The dipole moment μ_z of ozone from density matrices under an energy cap

Ozone, O₃, lies in the yz plane, with z pointing from O along the bisector of its two equal bonds. It has O–O′ = 1.25 Å and ∠O′OO′ = 118°. Ĥ is the Coulomb Hamiltonian of 10 electrons (14 more are frozen) in 8 orbitals: 3b₂² 1b₁² 4b₂² 6a₁² 1a₂² of Hartree–Fock (RHF) in cc-pVDZ, and the 3 virtual combinations closest to the STO-3G space. Its rounded integrals define a finite-basis problem, not the continuum one. Energies are in mEh, with totals counted from E(RHF) = −224.273 Eh. The Fock levels are 3b₂ −802 (73% on O′), 1b₁ −795 (61% on O), 4b₂ −559 (99% on O′), 6a₁ −542 (81% on O′), 1a₂ −483 (100% on O′), 2b₁ 5 (61% on O′), 7a₁ 425 (64% on O′) and 5b₂ 531 (55% on O′). Percentages are uncertified weights of orbitals on sets of like atoms and, below, of vectors in excitations i → a of the RHF determinant (only the largest are listed).

ψ is the lowest of 318 ¹A₁ states (in C₂v), and A is the dipole moment μ_z, Σqz over all charges q, about the centre of nuclear charge (in D). Operators are projected on these states. Enclose ⟨A⟩ in ψ by semidefinite programs over the 319 elements of the one- and two-electron density matrices, given the electron number N, the spin S and an upper bound U on the energy. Bounds are rounded outwards. Widths are taken from the printed bounds; other table entries, intermediate steps and diagnostics use unrounded values.

The one-electron matrix of A has the rounded eigenvalues −1.82, −1.03, −0.95, −0.81, −0.54, −0.23, 1.7, 2.02, and the frozen electrons add 3.51. Filling the unrounded ones from either end with 5 pairs gives A₋ = −6.9 ≤ A ≤ A₊ = 7.8. Shell by shell, RHF gives 3.5085 (frozen electrons) − 2×0.8105 (3b₂) + 2×0.8436 (1b₁) − 2×0.7777 (4b₂) − 2×0.4546 (6a₁) − 2×0.9546 (1a₂) ≈ −0.799. Every state has ⟨O†O⟩ ≥ 0 for O ~ aa (D), a†a† (Q) and a†a (G), and ⟨O†O + OO†⟩ ≥ 0 for aaa (T1) and a†aa (T2). For O ~ a†a that keep its spin and spatial symmetry, the eigenstate ψ also obeys 5 Brillouin equations ⟨[Ĥ, O]⟩ = 0 (B) and, being the lowest, stability, ⟨[O†, [Ĥ, O]]⟩ ≥ 0 (St). So ⟨A⟩ lies between the extremes of A over all density matrices that pass these tests and have ⟨Ĥ⟩ ≤ U; no gap is needed. With U = −149.74, from full CI, verified dual solutions give these intervals, whose widths are in units of 0.307, the distance from RHF's −0.799 to the uncertified true −0.492:
conditions | largest block | seconds | energy ≥ | ⟨A⟩ | width
D and occupations ≤ 2 | 13 | 0.40 | −6967 | [−6.9, 7.8] | 48
DQ | 13 | 0.45 | −1162 | [−3.3, 5.8] | 30
DQG | 18 | 0.82 | −171 | [−1.3, 0.3] | 5.2
DQG + B | 18 | 0.93 | −171 | [−0.78, −0.11] | 2.2
DQG + T1 + T2 | 132 | 26 | −151.4 | [−0.71, −0.27] | 1.4
DQG + T1 + T2 + B | 132 | 24 | −151.4 | [−0.59, −0.39] | 0.65

B removes 58% of the DQG width. It cannot raise the energy bound, since the relaxed set is closed under orbital rotations. T1 and T2 take the distance from that bound to U from 21.26 to 1.66, for which a square-root law predicts a width of 1.6×√(1.66/21.26) ≈ 0.45; it is 0.44. Keeping occupations between 0 and 2, DQG + B gives [−0.81, −0.08] without D, [−1.0, 0.2] without Q and [−1.9, 4.9] without G.

On states of this N and S, with the squares O†O sorted by O's spin, the DQG certificates read, with rounded multipliers, A + 1.3 ⪰ 0.0183(U − Ĥ) + squares, whose mean in ψ includes 65% from singlet G, 13% from triplet G and 8.6% from triplet Q; and 0.3 − A ⪰ 0.0178(U − Ĥ) + squares, whose mean in ψ includes 70% from singlet G, 13% from singlet Q and 9.4% from triplet G. DQG's extreme one-electron density matrices (uncertified) differ most in:
element | of A | at the minimum | in ψ | at the maximum
1b₁–2b₁ | 1.49 | −0.067 | 0.096 | 0.233
2b₁ | 0.15 | 0.197 | 0.215 | 0.359
1a₂ | −0.95 | 1.873 | 1.826 | 1.729
3b₂–5b₂ | 1.46 | −0.100 | −0.040 | 0.040
The minimum has |⟨[Ĥ, O]⟩| = 290 for the rotation of 3b₂ into 5b₂, and a violated doublet T2 condition, led by a†(7a₁) a(5b₂) a(2b₁). The maximum has |⟨[Ĥ, O]⟩| = 320 for the rotation of 3b₂ into 5b₂, and a violated doublet T2 condition, led by a†(5b₂) a(5b₂) a(3b₂).

Looser caps give these intervals, beside the extremes over genuine states under the same cap:
cap U | all ¹A₁ states (uncertified) | DQG | DQG + B | DQG + B + St
none | – | [−6.9, 7.8] | [−4.7, 7.2] | [−3.1, 4.3]
0 (RHF) | [−2.6, 1.5] | [−2.7, 1.7] | [−1.4, 0.6] | [−1.4, 0.6]
−136.6 (CISD) | [−1.1, 0.1] | [−1.5, 0.5] | [−0.87, −0.01] | [−0.87, −0.01]
−149.74 (full CI) | [−0.510, −0.474] | [−1.3, 0.3] | [−0.78, −0.11] | [−0.78, −0.11]

Under the RHF and CISD caps, DQG + B gives a narrower interval than perfect knowledge of which density matrices belong to states would. With no cap, B and St leave 50% of DQG's interval, and B alone 81%. The RHF value, −0.799, is first excluded by DQG + B, and DQG + T1 + T2 + B proves that correlation in this space raises ⟨A⟩ by 0.20 to 0.41 D. ⟨A⟩ is negative, as DQG + B is the first to prove.